Closed walks for free fermions on an infinite decorated chain of five sites per cell

Each site has one fermion mode, and the number of particles is free. H is the sum of h over all shifts of the site numbers by multiples of 5. Enclose the ground-state energy per cell, e₀, for
  (a) h = (−c₁†c₄ − 2c₁†c₇ + c₂†c₃ + c₂†c₆ − 2c₃†c₅ − c₃†c₆ + c₄†c₅ + h.c.)
  (b) h = (−2c₁†c₄ − c₁†c₇ − c₂†c₃ − c₂†c₆ − 2c₃†c₅ − c₃†c₆ − c₄†c₅ + h.c.) + 2c₂†c₂ + c₃†c₃ + 2c₄†c₄ + 2c₅†c₅
  (c) h = (c₁†c₄ − 2c₁†c₇ − c₂†c₃ + c₂†c₆ + c₃†c₅ − c₃†c₆ − c₄†c₅ + h.c.) − c₁†c₁ + c₂†c₂ + c₃†c₃ − c₄†c₄ + c₅†c₅

Bounds, including intermediate ones, are rounded outwards (lower ones down, upper ones up). Percentages come from the rounded numbers as printed.

(a) Let T be the one-particle matrix, with traces per cell. Filling its negative levels gives e₀ = (tr T − S)/2, with S = tr |T|. S is bounded through the traces of powers of T, which are sums over closed walks. Here tr T = 0. Applied to each site's unit vector, T, T² and T³ give the nonzero amplitudes (with × marking repeats)
  site 1: {−2, −1 ×2, 1}, {−2 ×3, −1 ×2, 1, 2, 7}, {−18, −12, −8, −2 ×3, 2 ×8, 4 ×2, 12}
  site 2: {−2, 1 ×2}, {−2 ×3, −1 ×3, 2 ×2, 6}, {−18, −4, −2 ×5, −1, 1, 2 ×4, 4, 11, 12}
  site 3: {−2, −1, 1}, {−2 ×2, −1, 1 ×2, 2, 6}, {−14, −12, −2 ×3, −1, 1, 2 ×6, 11}
  site 4: {−1, 1}, {−2, −1, 1, 2 ×2}, {−8, −2 ×2, −1, 1, 2 ×4, 6}
  site 5: {−2, 1}, {−2, −1, 2, 5}, {−14, −4, −2 ×2, −1, 1, 2 ×2, 4, 6}
Their squared norms add up to tr T² = 7 + 6 + 6 + 2 + 5 = 26, tr T⁴ = 68 + 59 + 51 + 14 + 34 = 226 and tr T⁶ = 752 + 659 + 499 + 126 + 282 = 2318. By Hölder's inequality, √((tr T²)³/tr T⁴) ≤ S ≤ √(n tr T²) for n sites. That is √(26³/226) ≤ S ≤ √(5·26), or 8.8187 ≤ S ≤ 11.4018.

By the rows' sums of absolute values, every level has a size x between 0 and 5. Sum over the levels a polynomial that is nonnegative there, and whose only odd power is x:
  (x − 2)²(5 − x)(x + 9) = −x⁴ + 57x² − 196x + 180, so S ≤ (−226 + 57·26 + 180·5)/196 = 11
  (x² − 5x + 5)²(x² + 10x + 30) = x⁶ − 35x⁴ + 575x² − 1250x + 750, so S ≤ (2318 − 35·226 + 575·26 + 750·5)/1250 = 10.4864
  x(x − 3)²(5 − x)(11x² + 121x + 384) = −11x⁶ + 518x⁴ − 9531x² + 17280x, so S ≥ (11·2318 − 518·226 + 9531·26)/17280 ≥ 9.0414
Finally, e₀ = −S/2.

Hence −5.2432 ≤ e₀ ≤ −4.5207, a gap of 16% of the upper bound's depth below the spectrum's mean (at 0). A grid of wavevectors gives −4.937 (uncertified).

(b) Here tr T = 7. Applied to each site's unit vector, T, T² and T³ give the nonzero amplitudes
  site 1: {−2, −1 ×3}, {−4, −2, −1, 1 ×3, 2 ×2, 7}, {−24, −13, −10 ×2, −4, −2 ×4, −1 ×3, 1 ×2, 2, 4, 8, 11}
  site 2: {−1 ×3, 2}, {−2 ×2, −1, 1 ×3, 2 ×3, 7}, {−13, −12, −10, −2 ×4, −1 ×3, 2, 3 ×2, 6, 8 ×2, 19}
  site 3: {−2, −1 ×2, 1}, {−6, −2, 1 ×2, 2 ×2, 7}, {−28, −12, −10, −4, −2 ×2, −1 ×4, 2 ×2, 4, 10, 21}
  site 4: {−2, −1, 2}, {−4 ×2, 2 ×4, 9}, {−24, −21, −4, −2 ×5, 4, 6, 8, 10, 30}
  site 5: {−2, −1, 2}, {−6, −4, 2 ×3, 9}, {−28, −21, −4, −2 ×5, 4, 8 ×2, 34}
So tr T² = 7 + 7 + 7 + 9 + 9 = 39, tr T⁴ = 81 + 73 + 99 + 129 + 145 = 527 and tr T⁶ = 1187 + 979 + 1621 + 2169 + 2561 = 8517. By Hölder's inequality, √(39³/527) ≤ S ≤ √(5·39), or 10.6094 ≤ S ≤ 13.9643.

Now x ≤ 5:
  (2x − 5)²(5 − x)(x + 10) = −4x⁴ + 275x² − 1125x + 1250, so S ≤ (−4·527 + 275·39 + 1250·5)/1125 ≤ 13.2152
  (x² − 6x + 8)²(x² + 12x + 44) = x⁶ − 48x⁴ + 1200x² − 3456x + 2816, so S ≤ (8517 − 48·527 + 1200·39 + 2816·5)/3456 ≤ 12.7608
  x(x − 3)²(5 − x)(11x² + 121x + 384) = −11x⁶ + 518x⁴ − 9531x² + 17280x, so S ≥ (11·8517 − 518·527 + 9531·39)/17280 ≥ 11.1348
Finally, e₀ = (7 − S)/2.

Hence −2.8804 ≤ e₀ ≤ −2.0674, a gap of 15% of the upper bound's depth below the spectrum's mean (at 7/2). A grid of wavevectors gives −2.588.

(c) Here tr T = 1. Applied to each site's unit vector, T, T² and T³ give the nonzero amplitudes
  site 1: {−2, −1 ×2, 1 ×2}, {−2 ×3, −1 ×3, 1, 2, 8}, {−20, −11, −8, −2 ×4, −1, 1 ×2, 2 ×2, 4 ×2, 11, 14}
  site 2: {−2, −1, 1 ×2}, {−3, −2 ×3, −1, 1 ×2, 2, 7}, {−20, −12, −4 ×3, −2, −1, 1, 2 ×4, 4 ×2, 11, 14}
  site 3: {−1 ×2, 1 ×2}, {−3, −1 ×3, 2 ×3, 4}, {−12, −11, −2 ×2, −1 ×2, 1, 2 ×3, 4 ×2, 7, 10}
  site 4: {−1 ×2, 1}, {−2 ×2, −1 ×2, 1, 3}, {−5, −4, −2 ×2, −1 ×2, 1 ×2, 2 ×2, 11}
  site 5: {−1, 1 ×2}, {−1 ×3, 2, 3}, {−4 ×2, −2, −1 ×2, 1 ×2, 2 ×3, 5, 7}
So tr T² = 8 + 7 + 4 + 3 + 3 = 25, tr T⁴ = 84 + 77 + 40 + 20 + 16 = 237 and tr T⁶ = 961 + 963 + 469 + 182 + 126 = 2701. By Hölder's inequality, √(25³/237) ≤ S ≤ √(5·25), or 8.1196 ≤ S ≤ 11.1804.

Now x ≤ 6:
  (x − 2)²(6 − x)(x + 10) = −x⁴ + 72x² − 256x + 240, so S ≤ (−237 + 72·25 + 240·5)/256 = 2763/256 ≤ 10.7930
  (x² − 5x + 5)²(x² + 10x + 30) = x⁶ − 35x⁴ + 575x² − 1250x + 750, so S ≤ (2701 − 35·237 + 575·25 + 750·5)/1250 = 10.0248
  x(x − 3)²(6 − x)(2x² + 24x + 81) = −2x⁶ + 117x⁴ − 2349x² + 4374x, so S ≥ (2·2701 − 117·237 + 2349·25)/4374 ≥ 8.3214
Finally, e₀ = (1 − S)/2.

Hence −4.5124 ≤ e₀ ≤ −3.6607, a gap of 20% of the upper bound's depth below the spectrum's mean (at 1/2). A grid of wavevectors gives −4.238.